Gap of an XYZ ferromagnet at its factorizing field on the breathing kagome lattice

Spins ½ sit on the breathing kagome lattice (each site has 2 up-triangle bonds and 2 down-triangle bonds). H sums a term h over the bonds: P + 2Q on up-triangle bonds and (1/2)P + Q on down-triangle bonds, where P projects on 3|↑↑⟩ − 4|↓↓⟩ and Q on the singlet. Bound the least nonzero level Δ in the limit of large tori.

All bounds are rounded outwards (lower ones down, upper ones up). The percentage width comes from the printed bounds.

In Pauli matrices, h = 3/4 − (37/50)XX′ − (13/50)YY′ − (1/4)ZZ′ − (7/100)(Z + Z′) on up-triangle bonds and h = 3/8 − (37/100)XX′ − (13/100)YY′ − (1/8)ZZ′ − (7/200)(Z + Z′) on down-triangle bonds. The two uniform products of |↑⟩ ± (√3/2)|↓⟩ have zero energy, and overlap by 1/7 per site.

Upper bounds. Call one ground state's spin 0 and the orthogonal spin 1. Then h on up-triangle bonds gives 01 the energy 37/25 and 11 the energy 1/25, with amplitude −13/25 for 01 ↔ 10 and −2√3/25 for 01 ↔ 11; h on down-triangle bonds gives 01 the energy 37/50 and 11 the energy 1/50, with amplitude −13/50 for 01 ↔ 10 and −√3/25 for 01 ↔ 11. Waves of a few flips become orthogonal to both ground states on large tori. One flip spread evenly over all sites costs 2 × 24/25 + 2 × 12/25 = 72/25. The normalized uniform waves of one flip, two on up-triangle bonds and two on down-triangle bonds have the matrix [[72/25,−4√3/25,−2√3/25], [−4√3/25,123/25,0], [−2√3/25,0,69/10]], whose lowest level gives Δ ≤ 2.84. Bloch waves of all configurations within 1, 2, 3 moves of one flip (9, 35, 152 per cell, 0.08 s) give 2.84, 2.834, 2.833, and 97.4% of the best one's weight is on single flips. Allowing up to 5 moves gains nothing in the first 4 digits.

Lower bounds come from H² ≥ γH. In H², products of disjoint bonds are ≥ 0, and adjacent ones obey {h,h′} ≥ −c(h + h′), with c set by the worse parity sector of three spins:
down-triangle then down-triangle, on ↓↑↑, ↑↓↑, ↑↑↓, ↓↓↓: h + h′ = [[34,−25,0,−12], [−25,50,−25,0], [0,−25,34,−12], [−12,0,−12,32]]/50, {h,h′} = [[450,−850,769,−492], [−850,1250,−850,600], [769,−850,450,−492], [−492,600,−492,512]]/2500, c = 0.1876 ≤ 0.188
down-triangle then up-triangle, on ↓↑↑, ↑↓↑, ↑↑↓, ↓↓↓: h + h′ = [[43,−25,0,−24], [−25,75,−50,0], [0,−50,59,−12], [−24,0,−12,48]]/50, {h,h′} = [[450,−850,769,−492], [−850,1250,−850,600], [769,−850,450,−492], [−492,600,−492,512]]/1250, c = 0.2684 ≤ 0.269
up-triangle then up-triangle, on ↓↑↑, ↑↓↑, ↑↑↓, ↓↓↓: h + h′ = [[34,−25,0,−12], [−25,50,−25,0], [0,−25,34,−12], [−12,0,−12,32]]/25, {h,h′} = [[450,−850,769,−492], [−850,1250,−850,600], [769,−850,450,−492], [−492,600,−492,512]]/625, c = 319/850
Also h ≤ h² ≤ 2h on up-triangle bonds and (1/2)h ≤ h² ≤ h on down-triangle bonds. So the weakest bonds, the down-triangle ones, are left with γ = 1/2 − 4 × 0.269 − 2 × 0.188 ≈ −0.95, which proves nothing.

Knabe's argument squares the star of bonds at each site, which counts each adjacent pair once and each h² twice. The star of 4 has gap ≥ 0.687. Then the weakest bonds, the up-triangle ones, are left with γ = 0.687 + 0.687 − 2 ≈ −0.63, which proves nothing.
The triangles of bonds have gap 43/25 or 43/50. Square each instead, correct the count of h², and pay c for the adjacent pairs left over. Then the weakest bonds, the down-triangle ones, are left with γ = 1 × 0.86 − 4 × 0.269 ≈ −0.22, which proves nothing.

A semidefinite program instead splits H² − γH, sharing out its nearby products and each P and Q among clusters so that every cluster's operator is ≥ 0:
clusters added | shapes so far | unknown weights | Δ ≥ | seconds
three connected sites | 3 | 8 | 0.849 | 0.04
a site with its neighbours and all their mutual bonds | 4 | 24 | 1.28 | 0.05
loops of 3 and 6 sites | 5 | 32 | 1.75 | 0.09
all connected sets of 4 | 11 | 76 | 1.82 | 0.2
all connected sets of 5 | 24 | 264 | 2.40 | 0.5
two loops with a common bond, up to 7 sites | 26 | 316 | 2.735 | 1
Without the products of disjoint bonds, the last row would give 1.21.

So 2.735 ≤ Δ ≤ 2.833, a width of 3.5% of the upper bound.